Bounds on the lowest ²B₂u and ⁴B₁g levels of He₂H₂³⁺ (60° rhombus, R = 1.5 bohr)

Three electrons move in the continuum around fixed nuclei: H(1), He(1), H(2) and He(2) go round a rhombus of side R, whose angle at H(1) is 60°, where R = 1.5. In atomic units Ĥ = h₁ + h₂ + h₃ + 1/r₁₂ + 1/r₁₃ + 1/r₂₃, with h = −∇²/2 − 1/r_H(1) − 2/r_He(1) − 1/r_H(2) − 2/r_He(2). Energies omit the nuclear repulsion, 4·2/1.5 + 4/1.5 + 1/2.598 ≈ 8.385. The point group is D2h, with H(1) at (1.30, 0, 0), He(1) at (0, 0.75, 0), H(2) at (−1.30, 0, 0) and He(2) at (0, −0.75, 0). In each of the sectors ²B₂u (transforming like y) and ⁴B₁g (transforming like xy), the levels are E₀ ≤ E₁ ≤ …, with each multiplet counted once. Enclose E₀.

Bounds are rounded outwards (lower ones and ρ down, upper ones up). Percentage gaps come from the printed numbers.

The simplest bound unites the centres. With the hydrogen-like g_A = −∇²/2 − 6/r_A, h = (1/6)g_H(1) + (1/3)g_He(1) + (1/6)g_H(2) + (1/3)g_He(2), so dropping the repulsion and filling each g's shells gives at least −40.5 for doublets (1s² 2s) and −27 for quartets (1s 2s 2p). The states of h below −0.84 are counted by the eigenvalues above 1 of its Birman–Schwinger kernel. Expanding that in 2024 Sturmians, with a bound on the rest, shows that eigenvalue number 30 is at most 0.972, so there are only 29: 7×ag + 5×b₂u + 5×b₃u + 5×b₁u + 2×b₁g + 2×b₃g + 2×b₂g + au. Gaussian orbitals |i⟩ approximate those, and 3×ag + b₃u + b₁g + b₂g + b₃g + b₂u more allow for correlation. Bounds on their residuals prove h ≥ Σ eᵢ|i⟩⟨i| − 0.84(1 − P), where P projects on all 37. These are the main ones used below, with their radius about the centre of charge, their mean inverse distance from each kind of centre (which shows where they sit) and their e:

orbital | √⟨r²⟩ | ⟨1/r_H(1)⟩ | ⟨1/r_He(1)⟩ | e
1ag | 0.942 | 0.73 | 1.37 | −5.078
1b₂u | 1.12 | 0.64 | 1.47 | −4.079
1b₃u | 1.46 | 0.96 | 0.73 | −3.236
1b₁u | 1.54 | 0.59 | 0.73 | −2.676
2ag | 1.8 | 0.89 | 0.74 | −2.538
1b₁g | 2.0 | 0.57 | 0.60 | −1.939
2b₂u | 2.5 | 0.42 | 0.59 | −1.798
2b₃u | 2.9 | 0.47 | 0.43 | −1.568
3b₃u | 2.8 | 0.49 | 0.44 | −1.240
3b₂u | 3.0 | 0.41 | 0.41 | −1.191
4b₃u | 3.3 | 0.35 | 0.35 | −1.089

Without repulsion a configuration has its bare energy, the sum of its e. Bazley's projection restores part of the repulsion: by Cauchy–Schwarz, 1/r₁₂ is at least the operator that is (Q r₁₂ Q)⁻¹ on a set Q of orbital pairs and 0 elsewhere. One use of it is to split Ĥ into pairs, as half the sum of hᵢ + hⱼ + 2/rᵢⱼ. Each term is then above −7.877 (³B₂u) as a triplet and −8.398 (¹Ag) as a singlet. That gives (3/4)(−7.877 − 8.398) ≥ −12.207 for doublets, which have on average 3/2 pairs of each kind, and (3/2)(−7.877) ≥ −11.816 for quartets, whose three pairs are all triplets. With the three projected repulsions kept together, a state with an electron outside P is only known to lie above the other two electrons' bound plus that electron's −0.84. That is a ceiling on the bounds, at −9.221 − 0.84 = −10.061 for doublets and −8.505 − 0.84 = −9.345 for quartets. With all pairs in Q, the sectors with the lowest bounds are:

sector | lowest configuration | bare | configurations | E₀ ≥
²B₂u | (1ag)² 1b₂u | −5.078 − 5.078 − 4.079 = −14.235 | 2200 | −11.765
²B₃u | (1ag)² 1b₃u | −5.078 − 5.078 − 3.236 = −13.392 | 2200 | −11.192
²Ag | 1ag (1b₂u)² | −5.078 − 4.079 − 4.079 = −13.236 | 2312 | −10.870
²B₁u | (1ag)² 1b₁u | −5.078 − 5.078 − 2.676 = −12.832 | 2126 | −10.686
²B₁g | 1ag 1b₂u 1b₃u | −5.078 − 4.079 − 3.236 = −12.393 | 2088 | −10.424
⁴B₁g | 1ag 1b₂u 1b₃u | −5.078 − 4.079 − 3.236 = −12.393 | 990 | −10.526
⁴B₃g | 1ag 1b₂u 1b₁u | −5.078 − 4.079 − 2.676 = −11.833 | 955 | −10.003
⁴B₂u | 1ag 1b₂u 2ag | −5.078 − 4.079 − 2.538 = −11.695 | 992 | −9.975
⁴B₃u | 1ag 1b₂u 1b₁g | −5.078 − 4.079 − 1.939 = −11.096 | 992 | −9.482
⁴Ag | 1ag 1b₂u 2b₂u | −5.078 − 4.079 − 1.798 = −10.955 | 976 | −9.476

The next bare energies in ²B₂u are (1ag)² 2b₂u at −11.954, 1ag 1b₂u 2ag at −11.695 and (1ag)² 3b₂u at −11.347. The next bare energies in ⁴B₁g are 1ag 1b₂u 2b₃u at −10.725, 1ag 1b₂u 3b₃u at −10.397 and 1ag 1b₂u 4b₃u at −10.246. With Q limited to pairs of the lowest orbitals (26 s in all), the ceiling and the first two levels' bounds are:

orbitals | ²B₂u ceiling | E₀ ≥ | E₁ ≥ | ⁴B₁g ceiling | E₀ ≥ | E₁ ≥
2 | −10.142 | −11.958 | −11.101 | −9.394 | −11.791 | −10.123
3 | −10.135 | −11.951 | −11.094 | −9.394 | −10.648 | −10.123
4 | −10.131 | −11.946 | −11.093 | −9.394 | −10.648 | −10.123
6 | −10.107 | −11.897 | −11.066 | −9.377 | −10.620 | −10.106
9 | −10.103 | −11.872 | −10.455 | −9.371 | −10.594 | −10.100
13 | −10.099 | −11.864 | −10.451 | −9.370 | −10.580 | −9.771
29 | −10.091 | −11.843 | −10.229 | −9.363 | −10.564 | −9.378
33 | −10.069 | −11.802 | −10.201 | −9.352 | −10.537 | −9.359
37 | −10.061 | −11.765 | −10.182 | −9.345 | −10.526 | −9.350

For a normalized ψ of K symmetrized correlated Gaussians, λ = ⟨Ĥ⟩ is an upper bound and r = (Ĥ − λ)ψ is the residual. If λ < ρ ≤ E₁, then (Ĥ − E₀)(Ĥ − ρ) ≥ 0, which gives Temple's E₀ ≥ λ − ‖r‖²/(ρ − λ). Even with half its kinetic energy, h is certified to stay above −7.3. So with T the electrons' kinetic energy and any s > 0, Ĥ + c ≥ (T + s)/2 for c = 21.9 + s/2. Dividing the product by Ĥ + c discounts the residual's short wavelengths, and gives the weighted bound E₀ ≥ λ − μ(ρ + c)/(ρ − λ) for a certified μ ≥ 2⟨r|(T + s)⁻¹|r⟩. Both norms are rounded up far enough to cover the rounding of λ.

²B₂u has ρ = −10.182, s = 5 and c = 24.4:

K | λ | ‖r‖² | μ | Temple's bound | weighted bound | seconds
2 | −11.439 | 11.7 | 0.298 | −20.75 | −14.810 | 0.2
4 | −11.557 | 8.83 | 0.157 | −17.98 | −13.181 | 0.4
8 | −11.605 | 7.82 | 0.0904 | −17.11 | −12.509 | 0.9
16 | −11.643 | 4.80 | 0.0337 | −14.93 | −11.971 | 2.6
32 | −11.6567 | 2.62 | 0.00993 | −13.44 | −11.7525 | 8.0
64 | −11.6603 | 1.44 | 0.00283 | −12.635 | −11.6876 | 32
128 | −11.66142 | 0.726 | 0.000694 | −12.153 | −11.66809 | 120

In the last row ρ − λ = 1.47942, so the weighted bound subtracts 0.000694·14.218/1.47942 ≤ 0.00667.

⁴B₁g has ρ = −9.35, s = 5 and c = 24.4:

K | λ | ‖r‖² | μ | Temple's bound | weighted bound | seconds
2 | −10.306 | 10.2 | 0.254 | −21.0 | −14.305 | 0.1
4 | −10.417 | 6.71 | 0.106 | −16.71 | −11.913 | 0.3
8 | −10.458 | 5.05 | 0.0506 | −15.02 | −11.146 | 0.9
16 | −10.482 | 3.02 | 0.0174 | −13.15 | −10.714 | 2.7
32 | −10.4892 | 1.82 | 0.00538 | −12.09 | −10.5603 | 9.7
64 | −10.4914 | 0.847 | 0.00130 | −11.234 | −10.5086 | 33
128 | −10.49189 | 0.514 | 0.000367 | −10.943 | −10.49673 | 120

In the last row ρ − λ = 1.14189, so the weighted bound subtracts 0.000367·15.05/1.14189 ≤ 0.00484.

Here are the lower bounds together. In brackets is each one's gap to the best upper bound, relative to the ionization energy (the ion's ground energy, from a separate trial function, less this level's upper bound: −9.178 + 11.661 = 2.483 for ²B₂u) and the mean electron repulsion (1.810 for ⁴B₁g).

method | ²B₂u | ⁴B₁g
united centres | −40.5 (1161%) | −27 (912%)
bare | −14.235 (104%) | −12.393 (105%)
pairs | −12.207 (22%) | −11.816 (73%)
Bazley, 37 orbitals | −11.765 (4.2%) | −10.526 (1.9%)
Temple | −12.153 (20%) | −10.943 (25%)
weighted | −11.66809 (0.27%) | −10.49673 (0.27%)
E₀ ∈ | [−11.66809, −11.66142] | [−10.49673, −10.49189]

⁴B₁g − ²B₂u is in [1.16469, 1.17620], and the first row whose bound on ⁴B₁g proves that order is "Bazley, 37 orbitals". Adding at least 8.384 for the centres puts ²B₂u above −3.285, at least 1.562 above separated ground-state He + He⁺ + H⁺ + H⁺ (at most −(2 − 5/16)² − 2 ≤ −4.847, by a screened 1s² trial function). Adding at least 8.384 for the centres puts ⁴B₁g above −2.113, at least 2.387 above separated ground-state He⁺ + He⁺ + H + H⁺ (−2 − 2 − 1/2 = −4.5). The lowest doublet is ²B₂u, as the same methods give ²B₃u ≥ −11.192, ²Ag ≥ −10.870, ²B₁u ≥ −10.686 and at least −10.424 in every other sector. The lowest quartet is ⁴B₁g, as the same methods give ⁴B₃g ≥ −10.003, ⁴B₂u ≥ −9.975, ⁴B₃u ≥ −9.482 and at least −9.476 in every other sector. The last trial functions have these means, which are not bounds (Σ runs over the electrons or their pairs, and equivalent centres are averaged):

state | kinetic energy | r₁₂ | Σ1/rᵢⱼ | Σ1/r_H(1) | Σ1/r_He(1)
²B₂u | 5.675 | 1.58 | 2.377 | 2.093 | 3.882
⁴B₁g | 5.854 | 1.88 | 1.810 | 2.277 | 3.400